Consistent marginals for a spin-½ Heisenberg strip with three sites, two triangles and one square per cell

Each cell n ∈ ℤ has spins aₙ, bₙ and cₙ of length ½ (ħ = 1), and

H = Σₙ [aₙ·bₙ + aₙ·cₙ + aₙ·aₙ₊₁ + bₙ·cₙ₊₁ + cₙ·aₙ₊₁ + cₙ·bₙ₊₁].

Bound the ground-state energy per cell, e, by requiring a cluster's density matrix to look translation invariant.

Gaps and percentages come from the printed, rounded numbers, unless stated otherwise.

On the consecutive sites c₁, a₂, b₂, c₂, a₃, b₃, c₃ (written c₁…c₃), sharing each term equally among its copies gives

K = (1/2) (a₂·b₂ + a₃·b₃ + a₂·c₂ + a₃·c₃ + c₁·a₂ + c₂·a₃ + c₁·b₂ + c₂·b₃) + a₂·a₃ + b₂·c₃,

whose translates add up to H. The sectors of K begin at −2.1012 for total spin ½ (14 multiplets), −1.581 for 3/2 (14), −0.400 for 5/2 (6) and 1.5 for 7/2 (1). So e ≥ −2.102 (bounds are verified and rounded outwards). Averaged over translations, the true state has the same reduced density matrix (marginal) on c₁…c₂ and c₂…c₃, and minimizing ⟨K⟩ under that condition raises the bound to −1.870. To see what matters, each row below requires one more operator to have the same mean on all its copies in the cluster. Each was picked for its gain and simplicity, from up to 13 tried at that step.

operator | copies' means in the previous optimal density matrix | e ≥ | part of the full gain so far | lost if only this row is dropped (from unrounded values)
cₙ·bₙ₊₁ | −0.12, −0.68 | −1.950 | 66% | 54%
aₙ·bₙ | −0.08, −0.49 | −1.902 | 86% | 13%
cₙ·aₙ₊₁ | 0.120, 0.194 | −1.893 | 90% | 5%
aₙ·cₙ | −0.224, −0.300 | −1.882 | 95% | 8%
(cₙ·bₙ₊₁)(aₙ₊₁·cₙ₊₁) | 0.176, 0.114 | −1.874 | 98% | 3%

The multipliers of these conditions add terms that cancel between translates. Rounded, they give the certificate

K′ = 0.9 a₂·b₂ + 0.1 a₃·b₃ + 0.9 a₂·c₂ + 0.1 a₃·c₃ + a₂·a₃ + b₂·c₃ + 0.2 c₁·a₂ + 0.8 c₂·a₃ + c₁·b₂ + 0.2 (c₁·b₂)(a₂·c₂) − 0.2 (c₂·b₃)(a₃·c₃).

The sectors of K′ begin at −1.883 for total spin ½, −1.851 for 3/2, −0.723 for 5/2 and 1.5 for 7/2. So e ≥ −1.883. The last row's −1.874 uses the multipliers before rounding, and the full −1.870 uses all the conditions, in separate certificates.

Matrix-product states of bond dimension χ give e ≤ −1.323 (χ = 2), −1.496 (χ = 4), −1.590 (χ = 8), −1.612 (χ = 16) and −1.618 (χ = 32). The best product state found has −1.000, so the correlation energy is about 0.618. The table's three lower bounds impose no condition, equal means for the terms of H, and equal marginals. The gap from the third to −1.618 is given relative to the correlation energy.

best cluster tried of each length | states | no condition | terms of H | marginals | gap | time
a₁…c₂ | 64 | −2.370 | −2.323 | −2.323 | 114% | 0.06 s
c₁…c₃ | 128 | −2.102 | −1.882 | −1.870 | 41% | 0.07 s
c₁…a₄ | 256 | −1.992 | −1.771 | −1.755 | 22% | 0.09 s
c₁…b₄ | 512 | −1.959 | −1.725 | −1.706 | 14% | 0.1 s
a₁…a₄ | 1024 | −1.855 | −1.722 | −1.692 | 12% | 0.5 s
a₁…b₄ | 2048 | −1.788 | −1.705 | −1.692 | 12% | 1 s
a₁…c₄ | 4096 | −1.817 | −1.695 | −1.692 | 12% | 9 s

Hence −1.692 ≤ e ≤ −1.618. The lower bound comes from the marginals on a₁…b₄, by a separate certificate that is not printed. On a₁…c₄, operators outside H close 4% of the gap left at −1.695.

uncertified mean | optimum on 7 spins | on 12 | trial state
aₙ·bₙ | −0.222 | −0.303 | −0.345
aₙ·cₙ | −0.260 | −0.330 | −0.370
aₙ·aₙ₊₁ | −0.596 | −0.366 | −0.309
bₙ·cₙ₊₁ | −0.496 | −0.459 | −0.424
cₙ·aₙ₊₁ | 0.154 | 0.164 | 0.149
cₙ·bₙ₊₁ | −0.450 | −0.397 | −0.319
(cₙ·bₙ₊₁)(aₙ₊₁·cₙ₊₁) | 0.117 | 0.142 | 0.134

The optimum has entropy 1.78 bits on c₁…c₃ but 2.78 on c₁…c₂, a drop that no translation-invariant state can have. On a₁…c₄ the drop is 2.3 bits.